# Second-order perturbation theory made rigorous with dressed annihilators: one B–Ge σ bond and two empty orbitals of the singlet [BH2][GeH]

The singlet BGeH₃ (SMILES [BH2][GeH]). Its heavy atoms lie in the xy plane. Bond lengths in Å: B–Ge 2.06. We keep 2 electrons in 4 localized RHF/def2-SVP orbitals, and freeze the other 38. Filled in the mean field: 1 = σ(B–Ge). Empty: 2 = pz(Ge), 3 = p(B), 4 = σ*(B–Ge).

H = Σ h_pq E_pq + ½ Σ (pq|rs) (E_pq E_rs − δ_qr E_ps), where E_pq = a†_p↑ a_q↑ + a†_p↓ a_q↓. It is defined by these rounded integrals, in millihartree, with h_pq = h_qp and (pq|rs) = (qp|rs) = (rs|pq). Any others are zero.
h11 = −1046, h22 = −550, h33 = −603, h44 = −398, h13 = −1, h14 = −48, h34 = 6
(11|11) = 524, (11|22) = 307, (11|33) = 383, (11|44) = 430, (22|22) = 365, (22|33) = 218, (22|44) = 300, (33|33) = 474, (33|44) = 355, (44|44) = 397
(12|12) = 16, (13|13) = 29, (14|14) = 92, (23|23) = 1, (24|24) = 18, (34|34) = 23
(11|13) = 1, (11|14) = 48, (11|34) = −2, (22|13) = 2, (22|14) = −45, (22|34) = 1, (33|13) = 2, (33|14) = 98, (33|34) = −1, (44|13) = 1, (44|14) = 39, (44|34) = −1
(12|23) = 1, (12|24) = −16, (13|34) = 24, (23|24) = −1

Proved bounds are rounded outwards, and the gaps between them come from the printed numbers. Means, estimates and other approximate numbers below are rounded one at a time, so a list of them can miss its exact total in the last digit, and one that shows as zero may just be small.

The aim is to bound the lowest energy E of 2 electrons from below. The plan, which follows Hastings, is to square operators that annihilate the ground state to first order in the repulsion. Write E12 for E_pq with p = 1 and q = 2, n1 = E11, T12 = E12 + E21, a1 = a_1↑ and |A|² = A†A.

## Normal order about the mean field

The mean-field determinant Φ = |2000⟩ has the energy −1568, which is worked out below. Let i and j run over its filled orbitals and a and b over its empty ones, and count holes and excited electrons by x1 = 2 − n1, x2 = n2, x3 = n3 and x4 = n4. Then
H = −1568 + F + V + V† + W,
where V = ½ Σ (ia|jb) E_ai E_bj excites two electrons:
V = 8 E21² + 14.5 E31² + 46 E41²
W is the rest of the repulsion, written with operators X_pq (p ≤ q) that give zero on Φ: the de-excitations E_ia, the T_ij and T_ab, and δn_p, which is n_p less its value in Φ. It is Σ (pq|rs) X_pq† X_rs, with a factor ½ on each term in which neither X is a de-excitation. That leaves a one-electron operator F. It is the Fock operator, measured from Φ,
522 x1 + 48 x2 + 134 x3 + 370 x4 + 2 T34
less the self-repulsion that W gives to a single hole or excited electron, which is ½ Σ_k (ik|kj) or ½ Σ_c (ac|cb), summed over the orbitals on its own side:
F = 260 x1 − 144 x2 − 115 x3 + 151 x4 + 3.5 T34

## A trial state

H is small enough to diagonalize numerically, so we use the ground state and its energy to choose a short trial state, allowing up to seven configurations and 26 determinants in all. For an upper bound, mix these configurations, where |2000⟩ means a†_1↑ a†_1↓ acting on the vacuum, and so on:
φ1 = |2000⟩
φ2 = |0002⟩
φ3 = |0020⟩
The determinant |2000⟩ has the energy −2·1046 + 524 = −1568. By the Slater–Condon rules, the lower triangle of ⟨φi|H + 1568|φj⟩ is
φ1: 0
φ2: 92, 1169
φ3: 29, 23, 836
Take ψ = 50 φ1 − 4 φ2 − 2 φ3. Then ⟨ψ|H + 1568|ψ⟩ = −20184 and ⟨ψ|ψ⟩ = 2520, so E ≤ −1568 − 20184/2520 ≤ −1576.0.

For comparison, second-order perturbation theory lowers the energy by Σ (ia|jb)(2 (ia|jb) − (ib|ja))/(ε_a + ε_b − ε_i − ε_j). With the diagonal of the Fock matrix as ε, and one term for each set of orbitals, that is 256/1140 + 841/1312 + 8464/1784 ≈ 5.6. It is an estimate, and not a bound in either direction.

## Dropping the rest of the repulsion

W gives zero on Φ, so dropping it costs nothing at first order. But it has to be nonnegative, and the factor ½, or the rounding of the integrals, can spoil that. Here |E13|² has the coefficient 29, T34² has 11.5 and each of their cross terms 24, whose square is more than the product. Add a little of some |X|², and pay for that out of F, using |E_ia|² ≤ x_i + x_a, δn_p² ≤ 2 x_p, and T_pq² ≤ 2 x_p + 2 x_q for two filled or two empty orbitals. Where W has some to spare, it can give to F instead, because an integer q has q² ≥ ±q. We tune these amounts numerically for the best bound, together with the weights of the squares in the next section.

Since the δn add up to zero, δn4 can be eliminated, and an exact Cholesky factorization of the coefficients then shows that
W + 33 δn2² + 6 δn4² + 3|E12|² + T23² + 6 T24² + 10 T34² − 33 δn1² − 41(δn1 + δn4)² ≥ 0.
Use (δn1 + δn4)² ≥ x1 − x4. The terms after W are at most −71 x1 + 83 x2 + 22 x3 + 85 x4, which comes out of F.

## Dressing the annihilators

To first order the ground state is (1 − ½ Σ t_iajb E_ai E_bj) Φ, for some amplitudes t. To that order it is annihilated by a_a + θ_a and by a_i† + θ_i, where
θ_a = Σ t_iajb a_i E_bj (summed over i, j, b) and θ_i = −Σ t_iajb a_a† E_bj (summed over a, j, b).
Square each of these with a weight w_p, and add its partner w_p |θ_p†|², and the same for spin down. The squares contain w_p x_p, which comes out of F. Their cross terms add up to exactly V + V† if
t_iajb = (ia|jb)/(w_i + w_a + w_j + w_b).
What remains is the anticommutator w_p (θ†θ + θθ†), in which the partner has cancelled the terms with six fermion operators. To bound it, expand θ = Σ c_m m, where each m is a different product of three operators that create holes or excited electrons. Each m†m + mm† is at most 1. If m and m′ have no factor in common, m† anticommutes with m′. If they share one or two factors, their cross terms are at most ½ |c c′| or |c c′| times the number of holes and excited electrons in the spin orbitals that they don't share.

The constants add up to the second-order formula with w_a in place of ε_a and −w_i in place of ε_i, so the weights should be as large as F allows. Its coefficients of x, after paying for W, are (331, −227, −137, 66). There are as many holes as excited electrons, so a chemical potential can move any amount from one side to the other. Only the sums w_i + w_a matter, and the tightest limit is about w1 + w2 ≤ 104. It can be worth exceeding a limit, but then the leftover one-electron operator goes negative, and that is paid for below. To avoid that, some must also be kept back for the cross terms, and a term b T_pq between two filled or two empty orbitals needs the amounts kept back from them to have a product of about b² or more. We alternate between tuning and adjusting what is kept back for the cross terms, and stop after three adjustments. Tuning the weights numerically, together with the changes to W, gives
w1 = 51, w2 = 51, w3 = 136, w4 = 342
The second-order formula then gives 256/204 + 841/374 + 8464/786 ≈ 14.3.
With Σ for the sum over the two spins, and rounding up,
θ1 = −(16/204) a2†E21 − (29/374) a3†E31 − (92/786) a4†E41
51 Σ (θ1†θ1 + θ1θ1†) ≤ 2.7 + 0.8 x2 + 0.8 x3 + x4
θ2 = (16/204) a1E21
51 Σ (θ2†θ2 + θ2θ2†) ≤ 0.7
θ3 = (29/374) a1E31
136 Σ (θ3†θ3 + θ3θ3†) ≤ 1.7
θ4 = (92/786) a1E41
342 Σ (θ4†θ4 + θ4θ4†) ≤ 9.4

Subtracting all this leaves the one-electron operator
280 x1 − 278.8 x2 − 273.8 x3 − 277 x4 + 3.5 T34
It is zero in Φ. Filling the lowest eigenvectors of its matrix, with their eigenvalues bounded in exact arithmetic, shows that it is never below 0. Hence
E ≥ −1568 − 2.7 − 0.7 − 1.7 − 9.4 = −1582.5

The lower bound is at most 6.5 below the upper bound. Evaluating each nonnegative part in ψ shows where that slack lies.

| part | slack |
| --- | --- |
| the squares of the dressed operators | 2.8 |
| their partners | 0.1 |
| the bounds on the anticommutators | 0.3 |
| the dropped W, and the bounds on the terms added to it | 3.2 |
| the leftover one-electron operator | 0.1 |

We also tried keeping parts of |E12|², |E13|² and |E14|² back from W and dressing them too, but tuning showed that little or nothing is worth keeping, so we stay with the simpler proof. For such a try we roughly estimate each de-excitation's gain, and take up to four, in the order of their orbitals, from those whose estimates are over 8% of the largest.

## Result

So −1582.5 ≤ E ≤ −1576.0 is proved for this Hamiltonian. The window is 6.5 millihartree wide, against the 8 by which the upper bound lies below the mean-field determinant. Diagonalizing in floating point gives E ≈ −1576.3, which isn't part of the proof.

# The same method for one S–H σ bond and two lone pairs of hydrogen thioperoxide with its S–H4 bond stretched to 1.55 Å

Hydrogen thioperoxide (H₂OS, SMILES OS), with its S–H4 bond stretched from 1.35 to 1.55 Å. We keep 6 electrons in 4 localized RHF/6-31G* orbitals, and freeze the other 20. Filled in the mean field: 1 = p(O), 2 = p(S), 3 = σ(S–H4). Empty: 4 = σ*(S–H4).

H = Σ h_pq E_pq + ½ Σ (pq|rs) (E_pq E_rs − δ_qr E_ps), where E_pq = a†_p↑ a_q↑ + a†_p↓ a_q↓. It is defined by these rounded integrals, in units of 10 millihartree, with h_pq = h_qp and (pq|rs) = (qp|rs) = (rs|pq). Any others are zero.
h11 = −235, h22 = −215, h33 = −243, h44 = −187, h12 = 2, h13 = −7, h14 = 1, h34 = −18
(11|11) = 75, (11|22) = 28, (11|33) = 26, (11|44) = 27, (22|22) = 48, (22|33) = 38, (22|44) = 37, (33|33) = 56, (33|44) = 51, (44|44) = 50
(14|14) = 1, (23|23) = 2, (24|24) = 2, (34|34) = 14
(11|13) = 1, (11|14) = −6, (11|34) = 3, (22|13) = 1, (22|14) = 1, (22|34) = 8, (33|13) = −1, (33|14) = 3, (33|34) = −3, (44|13) = −1, (44|14) = 2, (44|34) = −5
(13|34) = 1, (14|34) = −1, (23|24) = 2

The aim is to bound the lowest energy E of 6 electrons from below.

## Normal order about the mean field

The mean-field determinant Φ = |2220⟩ has the energy −843, which is worked out below. Let i and j run over its filled orbitals and a and b over its empty ones, and count holes and excited electrons by x1 = 2 − n1, x2 = 2 − n2, x3 = 2 − n3 and x4 = n4. Then
H = −843 + F + V + V† + W,
where V = ½ Σ (ia|jb) E_ai E_bj excites two electrons:
V = 0.5 E41² − E41E43 + E42² + 7 E43²
W is the rest of the repulsion, written with operators X_pq (p ≤ q) that give zero on Φ: the de-excitations E_ia, the T_ij and T_ab, and δn_p, which is n_p less its value in Φ. That leaves a one-electron operator F. It is the Fock operator, measured from Φ,
52 x1 + 37 x2 + 61 x3 + 26 x4 + 2 T12 − 5 T13 + 2 T14 − T34
less the self-repulsion that W gives to a single hole or excited electron, which is ½ Σ_k (ik|kj) or ½ Σ_c (ac|cb), summed over the orbitals on its own side:
F = 14.5 x1 + 12 x2 + 32 x3 + x4 + 2 T12 − 5 T13 + 2 T14 − T34

## A trial state

H is small enough to diagonalize numerically, so we use the ground state and its energy to choose a short trial state, allowing up to seven configurations and 26 determinants in all. For an upper bound, mix these configurations, where |↑22↓⟩ means a†_1↑ a†_2↑ a†_2↓ a†_3↑ a†_3↓ a†_4↓ acting on the vacuum, and so on:
φ1 = |2220⟩
φ2 = |2202⟩
φ3 = |↑22↓⟩ − |↓22↑⟩
φ4 = |2022⟩
The determinant |2220⟩ has the energy −2·235 − 2·215 − 2·243 + 75 + 48 + 56 + 4·28 + 4·26 + 4·38 − 2·2 = −843. By the Slater–Condon rules, the lower triangle of ⟨φi|H + 843|φj⟩ is
φ1: 0
φ2: 14, 104
φ3: 4, −2, 106
φ4: 2, 2, 0, 80
Take ψ = 50 φ1 − 7 φ2 − 2 φ3 − φ4. Then ⟨ψ|H + 843|ψ⟩ = −5228 and ⟨ψ|ψ⟩ = 2558, so E ≤ −843 − 5228/2558 ≤ −845.04.

For comparison, second-order perturbation theory lowers the energy by Σ (ia|jb)(2 (ia|jb) − (ib|ja))/(ε_a + ε_b − ε_i − ε_j). With the diagonal of the Fock matrix as ε, and one term for each set of orbitals, that is 1/156 + 2/165 + 4/126 + 196/174 ≈ 1.18.

## Dropping the rest of the repulsion

W gives zero on Φ, so dropping it costs nothing at first order. But it has to be nonnegative, and the factor ½, or the rounding of the integrals, can spoil that. Here T23² has the coefficient 1, |E24|² has 2 and each of their cross terms 2, whose square is more than the product. Add a little of some |X|², and pay for that out of F, using |E_ia|² ≤ x_i + x_a, δn_p² ≤ 2 x_p, and T_pq² ≤ 2 x_p + 2 x_q for two filled or two empty orbitals. Where W has some to spare, it can give to F instead, because an integer q has q² ≥ ±q.

Since the δn add up to zero, δn4 can be eliminated, and an exact Cholesky factorization of the coefficients then shows that
W + 1.4 δn2² + 0.4 δn4² + 0.4 T13² + 2.7|E14|² + 0.9 T23² + 0.3|E24|² − 13 δn1² − 0.4(δn3 + δn4)² ≥ 0.
Use (δn3 + δn4)² ≥ −x3 + x4. The terms after W are at most −9.5 x1 + 4.9 x2 + 3 x3 + 3.4 x4, which comes out of F.

## Dressing the annihilators

The constants add up to the second-order formula with w_a in place of ε_a and −w_i in place of ε_i, so the weights should be as large as F allows. Its coefficients of x, after paying for W, are (24, 7.1, 29, −2.4). Only the sums w_i + w_a matter, and the tightest limit is about w2 + w4 ≤ 4.7. It can be worth exceeding a limit, but then the leftover one-electron operator goes negative, and that is paid for below. Tuning the weights numerically, together with the changes to W, gives
w1 = 1.2, w2 = 2.4, w3 = 19, w4 = 1.2
The second-order formula then gives 1/4.8 + 2/22.6 + 4/7.2 + 196/40.4 ≈ 5.70.
With Σ for the sum over the two spins, and rounding up,
θ1 = −(1/4.8) a4†E41 + (1/22.6) a4†E43
1.2 Σ (θ1†θ1 + θ1θ1†) ≤ 0.11 + 0.02 x1 + 0.02 x3
θ2 = −(2/7.2) a4†E42
2.4 Σ (θ2†θ2 + θ2θ2†) ≤ 0.38
θ3 = (1/22.6) a4†E41 − (14/40.4) a4†E43
19 Σ (θ3†θ3 + θ3θ3†) ≤ 4.64 + 0.3 x1 + 0.3 x3
θ4 = (1/4.8) a1E41 − (1/22.6) a1E43 + (2/7.2) a2E42 − (1/22.6) a3E41 + (14/40.4) a3E43
1.2 Σ (θ4†θ4 + θ4θ4†) ≤ 0.59 + 0.24 x1 + 0.22 x2 + 0.28 x3

Subtracting all this leaves the one-electron operator
22.24 x1 + 4.48 x2 + 9.4 x3 − 3.6 x4 + 2 T12 − 5 T13 + 2 T14 − T34
It is zero in Φ. Filling the lowest eigenvectors of its matrix, with their eigenvalues bounded in exact arithmetic, shows that it is never below −1.48. Hence
E ≥ −843 − 0.11 − 0.38 − 4.64 − 0.59 − 1.48 = −850.2

The lower bound is at most 5.16 below the upper bound.

| part | slack |
| --- | --- |
| the squares of the dressed operators | 2.45 |
| their partners | 0.09 |
| the bounds on the anticommutators | 0.08 |
| the dropped W, and the bounds on the terms added to it | 1.09 |
| the leftover one-electron operator | 1.45 |

We also tried keeping parts of |E24|² and |E34|² back from W and dressing them too, but tuning showed that little or nothing is worth keeping, so we stay with the simpler proof.

## Result

So −850.20 ≤ E ≤ −845.04 is proved for this Hamiltonian. The window is 5.16 wide (about 52 millihartree), against the 2.04 by which the upper bound lies below the mean-field determinant. Diagonalizing in floating point gives E ≈ −845.10, which isn't part of the proof.

# The same method for two S–H σ bonds and one lone pair of hydrogen sulfide

Hydrogen sulfide (H₂S, SMILES S). Bond lengths in Å: S–H2, S–H3 1.33. We keep 6 electrons in 5 localized RHF/6-31G* orbitals, and freeze the other 12. Filled in the mean field: 1 = σ(S–H2), 2 = σ(S–H3), 3 = p(S). Empty: 4 = σ*(S–H2), 5 = σ*(S–H3).

H = Σ h_pq E_pq + ½ Σ (pq|rs) (E_pq E_rs − δ_qr E_ps), where E_pq = a†_p↑ a_q↑ + a†_p↓ a_q↓. It is defined by these rounded integrals, in units of 10 millihartree, with h_pq = h_qp and (pq|rs) = (qp|rs) = (rs|pq). Any others are zero.
h11 = −282, h22 = −282, h33 = −237, h44 = −202, h55 = −202, h12 = −17, h14 = −18, h15 = −8, h24 = −8, h25 = −18, h45 = −1
(11|11) = 63, (11|22) = 36, (11|33) = 39, (11|44) = 55, (11|55) = 35, (22|22) = 63, (22|33) = 39, (22|44) = 35, (22|55) = 55, (33|33) = 46, (33|44) = 38, (33|55) = 38, (44|44) = 53, (44|55) = 34, (55|55) = 53
(12|12) = 1, (13|13) = 3, (14|14) = 13, (15|15) = 2, (23|23) = 3, (24|24) = 2, (25|25) = 13, (34|34) = 2, (35|35) = 2, (45|45) = 1
(11|12) = 2, (11|14) = −4, (11|15) = 2, (11|24) = 3, (11|25) = 6, (11|45) = 1, (22|12) = 2, (22|14) = 6, (22|15) = 3, (22|24) = 2, (22|25) = −4, (22|45) = 1, (33|12) = 1, (33|14) = 7, (33|15) = 1, (33|24) = 1, (33|25) = 7, (44|12) = 1, (44|14) = −6, (44|15) = 1, (44|24) = 2, (44|25) = 6, (44|45) = 1, (55|12) = 1, (55|14) = 6, (55|15) = 2, (55|24) = 1, (55|25) = −6, (55|45) = 1
(12|15) = 1, (12|24) = 1, (12|45) = 1, (13|23) = 1, (13|34) = 2, (13|35) = 1, (14|25) = 2, (15|24) = 1, (15|45) = 1, (23|34) = 1, (23|35) = 2, (24|45) = 1, (34|35) = 1

The aim is to bound the lowest energy E of 6 electrons from below.

## Normal order about the mean field

The mean-field determinant Φ = |22200⟩ has the energy −988, which is worked out below. Let i and j run over its filled orbitals and a and b over its empty ones, and count holes and excited electrons by x1 = 2 − n1, x2 = 2 − n2, x3 = 2 − n3, x4 = n4 and x5 = n5. Then
H = −988 + F + V + V† + W,
where V = ½ Σ (ia|jb) E_ai E_bj excites two electrons:
V = 6.5 E41² + 2 E41E52 + E51² + E51E42 + E42² + 6.5 E52² + E43² + E43E53 + E53²
W is the rest of the repulsion, written with operators X_pq (p ≤ q) that give zero on Φ: the de-excitations E_ia, the T_ij and T_ab, and δn_p, which is n_p less its value in Φ. That leaves a one-electron operator F. It is the Fock operator, measured from Φ,
73 x1 + 73 x2 + 41 x3 + 37 x4 + 37 x5 − 12 T12 + T14 + T15 + T24 + T25 + 2 T45
less the self-repulsion that W gives to a single hole or excited electron, which is ½ Σ_k (ik|kj) or ½ Σ_c (ac|cb), summed over the orbitals on its own side:
F = 39.5 x1 + 39.5 x2 + 15 x3 + 10 x4 + 10 x5 − 9.5 T12 + T14 + T15 + T24 + T25 + T45

## A trial state

H is small enough to diagonalize numerically, so we use the ground state and its energy to choose a short trial state, allowing up to seven configurations and 26 determinants in all. For an upper bound, mix these configurations, where |↑22↓0⟩ means a†_1↑ a†_2↑ a†_2↓ a†_3↑ a†_3↓ a†_4↓ acting on the vacuum, and so on:
φ1 = |22200⟩
φ2 = |20202⟩ + |02220⟩
φ3 = |↑↓2↑↓⟩ − |↑↓2↓↑⟩ − |↓↑2↑↓⟩ + |↓↑2↓↑⟩
φ4 = |22020⟩ + |22002⟩
φ5 = |2↑20↓⟩ − |2↓20↑⟩ + |↑22↓0⟩ − |↓22↑0⟩
φ6 = |2↑2↓0⟩ − |2↓2↑0⟩ + |↑220↓⟩ − |↓220↑⟩
φ7 = |20220⟩ + |02202⟩
The determinant |22200⟩ has the energy −2·282 − 2·282 − 2·237 + 63 + 63 + 46 + 4·36 + 4·39 + 4·39 − 2·1 − 2·3 − 2·3 = −988. By the Slater–Condon rules, the lower triangle of ⟨φi|H + 988|φj⟩ is
φ1: 0
φ2: 26, 284
φ3: −6, 0, 508
φ4: 4, 6, 0, 216
φ5: 4, −4, −4, −8, 336
φ6: 4, 0, 4, −4, 48, 320
φ7: 4, 4, 4, 6, 0, 4, 400
Take ψ = 100 φ1 − 9 φ2 + φ3 − 2 φ4 − φ5 − φ6 − φ7. Then ⟨ψ|H + 988|ψ⟩ = −26280 and ⟨ψ|ψ⟩ = 10184, so E ≤ −988 − 26280/10184 ≤ −990.58.

For comparison, second-order perturbation theory lowers the energy by Σ (ia|jb)(2 (ia|jb) − (ib|ja))/(ε_a + ε_b − ε_i − ε_j). With the diagonal of the Fock matrix as ε, and one term for each set of orbitals, that is 169/220 + 12/220 + 4/220 + 4/220 + 169/220 + 4/156 + 2/156 + 4/156 ≈ 1.69.

## Dropping the rest of the repulsion

W gives zero on Φ, so dropping it costs nothing at first order. But it has to be nonnegative, and the factor ½, or the rounding of the integrals, can spoil that. Here T13² has the coefficient 1.5, |E34|² has 2 and each of their cross terms 2, whose square is more than the product. Add a little of some |X|², and pay for that out of F, using |E_ia|² ≤ x_i + x_a, δn_p² ≤ 2 x_p, and T_pq² ≤ 2 x_p + 2 x_q for two filled or two empty orbitals. Where W has some to spare, it can give to F instead, because an integer q has q² ≥ ±q.

Since the δn add up to zero, δn5 can be eliminated, and an exact Cholesky factorization of the coefficients then shows that
W + 2.8 δn4² + 2.8 δn5² + 0.1 T12² + 0.3 T13² + 1.3|E14|² + 1.2|E15|² + 0.3 T23² + 1.2|E24|² + 1.3|E25|² + |E34|² + |E35|² + 0.4 T45² − 3.2 δn1² − 3.2 δn2² − 0.7 δn3² ≥ 0.
The terms after W are at most 0.1 x1 + 0.1 x2 + 2.5 x3 + 9.9 x4 + 9.9 x5, which comes out of F.

## Dressing the annihilators

The constants add up to the second-order formula with w_a in place of ε_a and −w_i in place of ε_i, so the weights should be as large as F allows. Its coefficients of x, after paying for W, are (39.4, 39.4, 12.5, 0.1, 0.1). Only the sums w_i + w_a matter, and the tightest limit is about w3 + w4 ≤ 12.6. It can be worth exceeding a limit, but then the leftover one-electron operator goes negative, and that is paid for below. Tuning the weights numerically, together with the changes to W, gives
w1 = 21, w2 = 21, w3 = 4.9, w4 = 4.9, w5 = 4.9
The second-order formula then gives 169/51.8 + 12/51.8 + 4/51.8 + 4/51.8 + 169/51.8 + 4/19.6 + 2/19.6 + 4/19.6 ≈ 7.42.
With Σ for the sum over the two spins, and rounding up,
θ1 = −(13/51.8) a4†E41 − (2/51.8) a4†E52 − (2/51.8) a5†E51 − (1/51.8) a5†E42
21 Σ (θ1†θ1 + θ1θ1†) ≤ 2.81 + 0.24 x1 + 0.26 x2 + 0.47 x4 + 0.47 x5
θ2 = −(1/51.8) a4†E51 − (2/51.8) a4†E42 − (2/51.8) a5†E41 − (13/51.8) a5†E52
21 Σ (θ2†θ2 + θ2θ2†) ≤ 2.81 + 0.26 x1 + 0.24 x2 + 0.47 x4 + 0.47 x5
θ3 = −(2/19.6) a4†E43 − (1/19.6) a4†E53 − (1/19.6) a5†E43 − (2/19.6) a5†E53
4.9 Σ (θ3†θ3 + θ3θ3†) ≤ 0.26 + 0.17 x4 + 0.17 x5
θ4 = (13/51.8) a1E41 + (2/51.8) a1E52 + (1/51.8) a2E51 + (2/51.8) a2E42 + (2/19.6) a3E43 + (1/19.6) a3E53
4.9 Σ (θ4†θ4 + θ4θ4†) ≤ 0.79 + 0.25 x1 + 0.14 x2 + 0.16 x3 + 0.09 x4 + 0.09 x5
θ5 = (2/51.8) a1E51 + (1/51.8) a1E42 + (2/51.8) a2E41 + (13/51.8) a2E52 + (1/19.6) a3E43 + (2/19.6) a3E53
4.9 Σ (θ5†θ5 + θ5θ5†) ≤ 0.79 + 0.14 x1 + 0.25 x2 + 0.16 x3 + 0.09 x4 + 0.09 x5

Subtracting all this leaves the one-electron operator
17.51 x1 + 17.51 x2 + 7.28 x3 − 6.09 x4 − 6.09 x5 − 9.5 T12 + T14 + T15 + T24 + T25 + T45
It is zero in Φ. Filling the lowest eigenvectors of its matrix, with their eigenvalues bounded in exact arithmetic, shows that it is never below −0.37. Hence
E ≥ −988 − 2.81 − 2.81 − 0.26 − 0.79 − 0.79 − 0.37 = −995.83

The lower bound is at most 5.25 below the upper bound.

| part | slack |
| --- | --- |
| the squares of the dressed operators | 3.30 |
| their partners | 0.06 |
| the bounds on the anticommutators | 0.12 |
| the dropped W, and the bounds on the terms added to it | 1.15 |
| the leftover one-electron operator | 0.62 |

We also tried keeping parts of |E14|² and |E25|² back from W and dressing them too, but tuning showed that little or nothing is worth keeping, so we stay with the simpler proof.

## Result

So −995.83 ≤ E ≤ −990.58 is proved for this Hamiltonian. The window is 5.25 wide (about 53 millihartree), against the 2.58 by which the upper bound lies below the mean-field determinant. Diagonalizing in floating point gives E ≈ −990.67, which isn't part of the proof.